Lower bounds from smaller clusters, for α p p̄ p̄ μ⁻

Five point charges move in continuous three-dimensional space, with H = Σ pᵢ²/2mᵢ + Σᵢ<ⱼ qᵢqⱼ/rᵢⱼ and ħ = 1. Particles 1 to 5 are α, p, p̄, p̄, μ⁻, with charges +2, +1, −1, −1, −1 and masses 35.28, 8.88, 8.88, 8.88, 1 in muon masses, so that energies are in muonic hartree. Only Coulomb forces act, and nothing decays. E is the bottom of the spectrum, at zero total momentum, with identical particles symmetric in space. Labels such as 13 name groups of particles. Bound E by splitting H.

Bounds are rounded outwards (lower ones down, upper ones up), with each ν in the sums over pairs rounded down. Gaps, and percentages of them, come from the printed numbers.

If H is split into pieces, E is at least the sum of their ground energies. An attraction −g/r with kinetic energy νk²/2, where the momentum k is conjugate to the separation, has the ground energy −g²/(2ν). An isolated pair has ν = 1/mᵢ + 1/mⱼ:
attracting pairs | g | ν | energy alone
13, 14 | 2 | 1/35.28 + 1/8.88 | −14.19
15 | 2 | 1/35.28 + 1 | −1.945
23, 24 | 1 | 1/8.88 + 1/8.88 | −2.22
25 | 1 | 1/8.88 + 1 | −0.4494

Drop the repulsions (12, 34, 35, 45) and divide each particle's kinetic energy equally among its attractions. Rounded down, the pairs get ν₁₃ = ν₁₄ = 0.06575; ν₁₅ = 0.5094; ν₂₃ = ν₂₄ = 0.09384; ν₂₅ = 0.5375, so E ≥ −½[2 × 4/0.06575 + 4/0.5094 + 2 × 1/0.09384 + 1/0.5375] ≥ −76.350. Better, particle 1 gives 0.5 to 13 and 0.5 to 14; 2 gives 0.5 to 23 and 0.5 to 24; 3 gives 0.96 to 13 and 0.04 to 23; 4 gives 0.96 to 14 and 0.04 to 24; 5 gives 0.67 to 15 and 0.33 to 25. Then ν₁₃ = ν₁₄ = 0.1222; ν₁₅ = 0.67; ν₂₃ = ν₂₄ = 0.06081; ν₂₅ = 0.33, and E ≥ −½[2 × 4/0.1222 + 4/0.67 + 2 × 1/0.06081 + 1/0.33] ≥ −53.679.

At zero total momentum p₁ can be eliminated, and any combination Σcₙpₙ with cⱼ − cᵢ = 1 (and c₁ = 0) is conjugate to the separation of i and j. A semidefinite program picks
k₁₃ = 0.298p₂ + p₃ + 0.122p₄ + 0.188p₅, ν₁₃ = 0.1308
k₁₄ = 0.298p₂ + 0.122p₃ + p₄ + 0.188p₅, ν₁₄ = 0.1308
k₁₅ = 0.019p₂ + 0.007p₃ + 0.007p₄ + p₅, ν₁₅ = 0.698
k₂₃ = −0.737p₂ + 0.263p₃ − 0.066p₄ − 0.128p₅, ν₂₃ = 0.1069
k₂₄ = −0.737p₂ − 0.066p₃ + 0.263p₄ − 0.128p₅, ν₂₄ = 0.1069
k₂₅ = −0.058p₂ − 0.004p₃ − 0.004p₄ + 0.942p₅, ν₂₅ = 0.356
To three decimals, Σνk² is 0.141p₂² + 0.141p₃² + 0.141p₄² + 1.027p₅² + 0.057p₂·p₃ + 0.057p₂·p₄ + 0.057p₂·p₅ + 0.056p₃·p₄ + 0.057p₃·p₅ + 0.057p₄·p₅, and twice the kinetic energy is 0.141p₂² + 0.141p₃² + 0.141p₄² + 1.028p₅² + 0.057p₂·p₃ + 0.057p₂·p₄ + 0.057p₂·p₅ + 0.057p₃·p₄ + 0.057p₃·p₅ + 0.057p₄·p₅. Unrounded, the latter minus the former is positive semidefinite. So E ≥ −½[2 × 4/0.1308 + 4/0.698 + 2 × 1/0.1069 + 1/0.356] ≥ −44.206.

A triple can also keep part of a repulsion. Each takes a positive part of the kinetic form, which fixes its three ν (rounded here, with their shares of the isolated values; the rest of each is spent in triples that lack that pair). Its energy is at least inf (hφ)/φ for its Hamiltonian h and any φ > 0 (Barta). Here log φ is a polynomial of 255 terms in compactified distances, and Bernstein expansions verify the infimum. With optimized shares:
134: potential −1.12/r₁₃ − 1.12/r₁₄ + 1/r₃₄, with ν₁₃ = 0.07019 (50%), ν₁₄ = 0.07019 (50%), ν₃₄ = 0.08600 (38%). Its pair 13 alone would have −8.936, and the triple is above −10.0681.
135 (and likewise 145): potential −0.32/r₁₃ − 0.96/r₁₅ + 0.9/r₃₅, with ν₁₃ = 0.02554 (18%), ν₁₅ = 0.22890 (22%), ν₃₅ = 0.18545 (17%). Its pair 15 alone would have −2.013, and the triple is above −2.0662.
235 (and likewise 245): potential −0.04/r₂₃ − 0.335/r₂₅ + 0.1/r₃₅, with ν₂₃ = 0.01113 (4.9%), ν₂₅ = 0.25133 (23%), ν₃₅ = 0.16882 (15%). Its pair 25 alone would have −0.2233, and the triple is above −0.2277.
123 (and likewise 124): potential −0.56/r₁₃ − 0.96/r₂₃ + 0.97/r₁₂, with ν₁₃ = 0.04520 (32%), ν₂₃ = 0.13283 (59%), ν₁₂ = 0.02918 (21%). Its pair 13 alone would have −3.469, and the triple is above −3.5045.
125: potential −0.08/r₁₅ − 0.33/r₂₅ + 0.06/r₁₂, with ν₁₅ = 0.2115 (21%), ν₂₅ = 0.2637 (24%), ν₁₂ = 0.0029 (2.1%). Its pair 25 alone would have −0.2065, and the triple is above −0.2212.
No attraction goes to 234. So E ≥ −10.0681 − 2 × 2.0662 − 2 × 0.2277 − 2 × 3.5045 − 0.2212 ≥ −21.887.

From above, 300 correlated Gaussians give E ≤ −20.953, in ball arithmetic. Relative to that energy:
pieces | E ≥ | gap | seconds
pairs, equal shares | −76.350 | 264% | –
pairs, tuned shares | −53.679 | 156% | –
pairs, mixed momenta | −44.206 | 111% | 0.04
triples | −21.887 | 4.5% | 120
Thus −21.887 ≤ E ≤ −20.953, from the row for triples. Triples close 96% of the gap that pairs leave.

The rest is uncertified. The triples' own trial energies add up to −21.600, so up to about 31% of their gap comes from bounding them, and the rest from the splitting. With the repulsions dropped, the best triples would give about −43.2. In the Gaussian state the repulsion is 0.0350 (12), 6.88 (34) and 0.0350 (35, 45), or 30% of the pairs' gap of 23.253. Each triple's mean in that state exceeds its bound. The last column is the loss, relative to |E|, of the best splitting without that triple and its copies.
triple | mean | excess, over all copies | loss without it
134 | −9.7368 | 0.3313 | 36%
135 (×2) | −1.9068 | 0.3188 | 9.6%
235 (×2) | −0.1978 | 0.0598 | under 0.5%
123 (×2) | −3.4087 | 0.1916 | 43%
125 | −0.1900 | 0.0312 | under 0.5%

The relaxations' optimal ⟨1/r⟩, beside the Gaussian state's:
pairs | coupling | pairs' optimum | triples' optimum | Gaussians
12 | +2 | dropped | 0.73 | 0.0175
13, 14 | −2 | 15.3 | 11 | 12.0
15 | −2 | 2.87 | 0.75 | 0.0175
23, 24 | −1 | 9.35 | 1.3 | 0.0175
25 | −1 | 2.81 | 1.3 | 0.899
34 | +1 | dropped | 5.6 | 6.88
35, 45 | +1 | dropped | 0.37 | 0.0175